Contact wells on a network of wires

(a) A network has the vertices A, B, C, D, wires of lengths AB = 1, AC = 2 and BD = 1, and two infinite leads at A, one infinite lead at B, one infinite lead at C and one infinite lead at D. A continuous ψ on it has the energy ∫ψ′² − Σgᵢψ(i)², with g = (−2, 3, −3, 1/2) at the vertices. Enclose the lowest energy E₀.
(b) As in (a), with g = (−2, 3, −3, 2).
(c) As in (a), with g = (−2, 3, −3, 3).

Bounds are rounded outwards (lower ones down, upper ones up). Gaps and percentages come from the rounded numbers as printed.

(a) At fixed values v on the wells, the least ∫(ψ′² + κ²ψ²) is κv·Mv. A stretch of length L adds coth κL to M's diagonal at both ends and −1/sinh κL between them, and a half-line adds 1. So E₀ ≥ −κ² exactly when κM − diag g ≥ 0, and as no off-diagonal entry is positive it is enough that κ(Mv)ᵢ ≥ gᵢvᵢ for one positive v. Rational e^κ makes M rational.

κ = ln 4 gives (coth, 1/sinh) = (17/15, 8/15) for L = 1 and (257/255, 32/255) for L = 2. With v = (1, 1, 1, 1),
  (296/85) ln 4 ≥ −2, as (Mv)₁ = 352/85 − 8/15 − 32/255 = 296/85
  (11/5) ln 4 ≥ 3, as (Mv)₂ = −8/15 + 49/15 − 8/15 = 11/5
  (32/17) ln 4 ≥ −3, as (Mv)₃ = −32/255 + 512/255 = 32/17
  (8/5) ln 4 ≥ 1/2, as (Mv)₄ = −8/15 + 32/15 = 8/5
so E₀ ≥ −ln²4 > −1.922.

κ = ln(8/3) gives (coth, 1/sinh) = (73/55, 48/55) for L = 1 and (4177/4015, 1152/4015) for L = 2. With v = (1, 6, 1, 3),
  −(928/803) ln(8/3) ≥ −2, as (Mv)₁ = 17536/4015 − 288/55 − 1152/4015 = −928/803
  (1014/55) ln(8/3) ≥ 18, as (Mv)₂ = −48/55 + 1206/55 − 144/55 = 1014/55
  (128/73) ln(8/3) ≥ −3, as (Mv)₃ = −1152/4015 + 8192/4015 = 128/73
  (96/55) ln(8/3) ≥ 3/2, as (Mv)₄ = −288/55 + 384/55 = 96/55
so E₀ ≥ −ln²(8/3) > −0.963.

κ = ln(5/2) gives (coth, 1/sinh) = (29/21, 20/21) for L = 1 and (641/609, 200/609) for L = 2. Then v = (0, 2, 0, 1) has Mv = (−40/21, 46/7, 0, 10/21), and κv·Mv = (92/7 + 10/21) ln(5/2) < 12 + 1/2 = Σgv². So E₀ ≤ −ln²(5/2) < −0.839.

So −0.963 ≤ E₀ ≤ −0.839, a gap of 13% of |E₀|. Numerically (uncertified) E₀ ≈ −0.9244. On the same scale the lower bounds −1.922 and −0.963 miss it by 108% and 4.2%, and the upper by 9.2%.

(b) κ = ln 4 gives (coth, 1/sinh) = (17/15, 8/15) for L = 1 and (257/255, 32/255) for L = 2. With v = (1, 1, 1, 1),
  (296/85) ln 4 ≥ −2, as (Mv)₁ = 352/85 − 8/15 − 32/255 = 296/85
  (11/5) ln 4 ≥ 3, as (Mv)₂ = −8/15 + 49/15 − 8/15 = 11/5
  (32/17) ln 4 ≥ −3, as (Mv)₃ = −32/255 + 512/255 = 32/17
  (8/5) ln 4 ≥ 2, as (Mv)₄ = −8/15 + 32/15 = 8/5
so E₀ ≥ −ln²4 > −1.922.

κ = ln(10/3) gives (coth, 1/sinh) = (109/91, 60/91) for L = 1 and (10081/9919, 1800/9919) for L = 2. With v = (2, 17, 1, 21),
  −(2260/763) ln(10/3) ≥ −4, as (Mv)₁ = 83600/9919 − 1020/91 − 1800/9919 = −2260/763
  (3873/91) ln(10/3) ≥ 51, as (Mv)₂ = −120/91 + 5253/91 − 180/13 = 3873/91
  (16400/9919) ln(10/3) ≥ −3, as (Mv)₃ = −3600/9919 + 20000/9919 = 16400/9919
  (3180/91) ln(10/3) ≥ 42, as (Mv)₄ = −1020/91 + 600/13 = 3180/91
so E₀ ≥ −ln²(10/3) > −1.450.

κ = ln 3 gives (coth, 1/sinh) = (5/4, 3/4) for L = 1 and (41/40, 9/40) for L = 2. Then v = (0, 1, 0, 1) has Mv = (−3/4, 11/4, 0, 3/2), and κv·Mv = (11/4 + 3/2) ln 3 < 3 + 2 = Σgv². So E₀ ≤ −ln²3 < −1.206.

So −1.450 ≤ E₀ ≤ −1.206, a gap of 17% of |E₀|. Numerically (uncertified) E₀ ≈ −1.4396. On the same scale the lower bounds −1.922 and −1.450 miss it by 34% and 0.72%, and the upper by 16%.

(c) κ = ln 6 gives (coth, 1/sinh) = (37/35, 12/35) for L = 1 and (1297/1295, 72/1295) for L = 2. With v = (1, 1, 1, 1),
  (948/259) ln 6 ≥ −2, as (Mv)₁ = 5256/1295 − 12/35 − 72/1295 = 948/259
  (17/7) ln 6 ≥ 3, as (Mv)₂ = −12/35 + 109/35 − 12/35 = 17/7
  (72/37) ln 6 ≥ −3, as (Mv)₃ = −72/1295 + 2592/1295 = 72/37
  (12/7) ln 6 ≥ 3, as (Mv)₄ = −12/35 + 72/35 = 12/7
so E₀ ≥ −ln²6 > −3.22.

κ = ln 5 gives (coth, 1/sinh) = (13/12, 5/12) for L = 1 and (313/312, 25/312) for L = 2. With v = (1, 1, 1, 2),
  (140/39) ln 5 ≥ −2, as (Mv)₁ = 425/104 − 5/12 − 25/312 = 140/39
  (23/12) ln 5 ≥ 3, as (Mv)₂ = −5/12 + 19/6 − 5/6 = 23/12
  (25/13) ln 5 ≥ −3, as (Mv)₃ = −25/312 + 625/312 = 25/13
  (15/4) ln 5 ≥ 6, as (Mv)₄ = −5/12 + 25/6 = 15/4
so E₀ ≥ −ln²5 > −2.60.

κ = ln(9/2) gives (coth, 1/sinh) = (85/77, 36/77) for L = 1 and (6577/6545, 648/6545) for L = 2. Then v = (0, 1, 0, 2) has Mv = (−36/77, 25/11, 0, 288/77), and κv·Mv = (25/11 + 576/77) ln(9/2) < 3 + 12 = Σgv². So E₀ ≤ −ln²(9/2) < −2.26.

So −2.60 ≤ E₀ ≤ −2.26, a gap of 14% of |E₀|. Numerically (uncertified) E₀ ≈ −2.410. On the same scale the lower bounds −3.22 and −2.60 miss it by 34% and 7.9%, and the upper by 6.2%.